Rydberg blockade on an 18-site patch of the Lieb lattice, at detuning Δ = 2

18 atoms sit on a square grid of spacing 1 (dots are empty):
  .  .  1  2  3  .
  4  .  5  .  6  .
  7  8  9 10 11 12
 13  . 14  . 15  .
  .  . 16 17 18  .
A radius of 1.6 blockades 33 pairs. No such pair may be doubly excited. In units of half the Rabi frequency, H = −Σ σˣᵢ − Δk on the allowed configurations, where k counts excited atoms and Δ = 2. Bound the lowest energy E₀.

Bounds, including those on Hψ/ψ, ⟨k⟩ and the cliques' levels, are rounded outwards (lower ones down, upper ones up). Widths come from the printed bounds.

Keeping the blockade only inside the cliques {1}, {2,3,6}, {4}, {5,9,10}, {7,8,13}, {11,12,15}, {14,16,17}, {18} enlarges the space, which can only lower the energy. Each clique is then a superatom whose drive grows as √size, with lowest level −(2 + √(4 + 4×3))/2 = −3 and −(2 + √(4 + 4×1))/2 > −2.415, so E₀ ≥ −5×3 − 3×2.415 = −22.245.

Off-diagonal elements are ≤ 0, so E₀ ≥ min Hψ/ψ for any ψ > 0 (Barta). The N(k) configurations with k excitations leave at most F(k) atoms free to be excited. Take ψ = 1.21ᵏ. Then Hψ/ψ (last column) is lowest for an excited set that leaves the most free:
k | N | such a set | its free atoms | F | −k/1.21 − 2k − 1.21F ≥
0 | 1 | {} | {1…18} | 18 | −21.78
1 | 18 | {1} | {3,4,6…18} | 15 | −20.98
2 | 120 | {4,13} | {1,2,3,5,6,9,10,11,12,14…18} | 14 | −22.6
3 | 380 | {1,4,13} | {3,6,9,10,11,12,14…18} | 11 | −21.79
4 | 611 | {1,3,4,13} | {9,10,11,12,14…18} | 9 | −22.2
5 | 502 | {1,3,4,9,13} | {11,12,15,16,17,18} | 6 | −21.4
6 | 208 | {1,3,4,9,13,16} | {11,12,15,18} | 4 | −21.8
7 | 41 | {1,3,4,9,13,16,18} | {11,12} | 2 | −22.21
8 | 3 | {1,3,4,9,11,13,16,18} | {} | 0 | −22.62
So this ψ gives E₀ ≥ −22.62. From above, ψ = 2.8ᵏ weights the rows by N×7.84ᵏ, mostly k = 4 (1.26%), k = 5 (8.12%), k = 6 (26.37%), k = 7 (40.76%) and k = 8 (23.38%). The unrounded weights give ⟨k⟩ ≥ 6.765, so E₀ ≤ −(2 + 2/2.8)⟨k⟩ ≤ −18.36.

Now let ψ be any function of k. Barta gives E₀ ≥ −21.96 if every ratio r(k) = ψ(k+1)/ψ(k) has F(k)r(k) ≤ 21.96 − 2k − k/r(k−1). Rounding each down:
  r(0) = 21.96/18 → 1.22
  r(1) = (21.96 − 2 − 1/1.22)/15 → 1.276
  r(2) = (21.96 − 4 − 2/1.276)/14 → 1.1709
  r(3) = (21.96 − 6 − 3/1.1709)/11 → 1.2179
  r(4) = (21.96 − 8 − 4/1.2179)/9 → 1.1861
  r(5) = (21.96 − 10 − 5/1.1861)/6 → 1.2907
  r(6) = (21.96 − 12 − 6/1.2907)/4 → 1.3278
  r(7) = (21.96 − 14 − 7/1.3278)/2 → 1.344
and finally 21.96 − 16 − 8/1.344 ≈ 0.0076 ≥ 0. This is a tridiagonal eigenproblem with squared off-diagonals (k+1)F(k) = 18, 30, 42, 44, 45, 36, 28, 16. Rayleigh's upper bound replaces F(k) by its mean (k+1)N(k+1)/N(k), giving 18, 2²×120/18 ≈ 26.7, 3²×380/120 ≈ 28.5, 4²×611/380 ≈ 25.7, 5²×502/611 ≈ 20.5, 6²×208/502 ≈ 14.9, 7²×41/208 ≈ 9.66, 8²×3/41 ≈ 4.68.

Or each excited atom brings its own factor:
atoms | neighbours | factor | true occupation ≈
1, 16 | 1: {2,5} | 1.87 | 0.83
3, 18 | 3: {2,6} | 1.87 | 0.84
4, 13 | 4: {7,8} | 2.13 | 0.84
7 | 7: {4,8,13} | 0.34 | 0.003
12 | 12: {6,11,15} | 1.34 | 0.58
2, 17 | 2: {1,3,5,6} | 0.33 | 0.003
9 | 9: {5,8,10,14} | 1.34 | 0.58
11 | 11: {6,10,12,15} | 1.34 | 0.21
5, 14 | 5: {1,2,8,9,10} | 0.52 | 0.004
6, 15 | 6: {2,3,10,11,12} | 0.52 | 0.003
8 | 8: {4,5,7,9,13,14} | 0.34 | 0.001
10 | 10: {5,6,9,11,14,15} | 1.34 | 0.20
Of the 1884 configurations, none is worse than the first of these three:
  {5,6,7,14,15} excited, none free: −10 − 4/0.52 − 1/0.34 ≥ −20.634
  {4,5,6,13,14,15} excited, none free: −12 − 2/2.13 − 4/0.52 ≥ −20.632
  {3,5,7,12,14,18} excited, none free: −12 − 2/1.87 − 2/0.52 − 1/0.34 − 1/1.34 ≥ −20.604
So E₀ ≥ −20.634, against −22.62 with one factor.

Barta's and Rayleigh's bounds, each optimized separately, with parameters counted after symmetry and widths relative to the 3.8508 that driving provably gains below −16:
  ψ(k), from the two tridiagonal eigenvalues (8 parameters): [−21.9588, −18.4270], 92%
  a factor per excited atom (12 parameters): [−20.5620, −19.8273], 19%
  × a function of k (19 parameters, 0.2 s): [−20.3358, −19.8285], 13%
  × a factor per free atom (28 parameters, 0.4 s): [−19.9253, −19.8488], 2.0%
  × pair factors at distance 2 in the blockade graph (51 parameters, 2 s): [−19.9027, −19.8491], 1.4%
  eigenvector (all 1884 configurations): [−19.8509, −19.8508]

Eigenvectors also give E₀ ≥ −18.2251 at Δ = 1.75 and −21.5324 at 2.25. By concavity in Δ, the ground state's ⟨k⟩ lies between 4(19.8508 − 18.2251) = 6.5028 and 4(21.5324 − 19.8508) = 6.7264.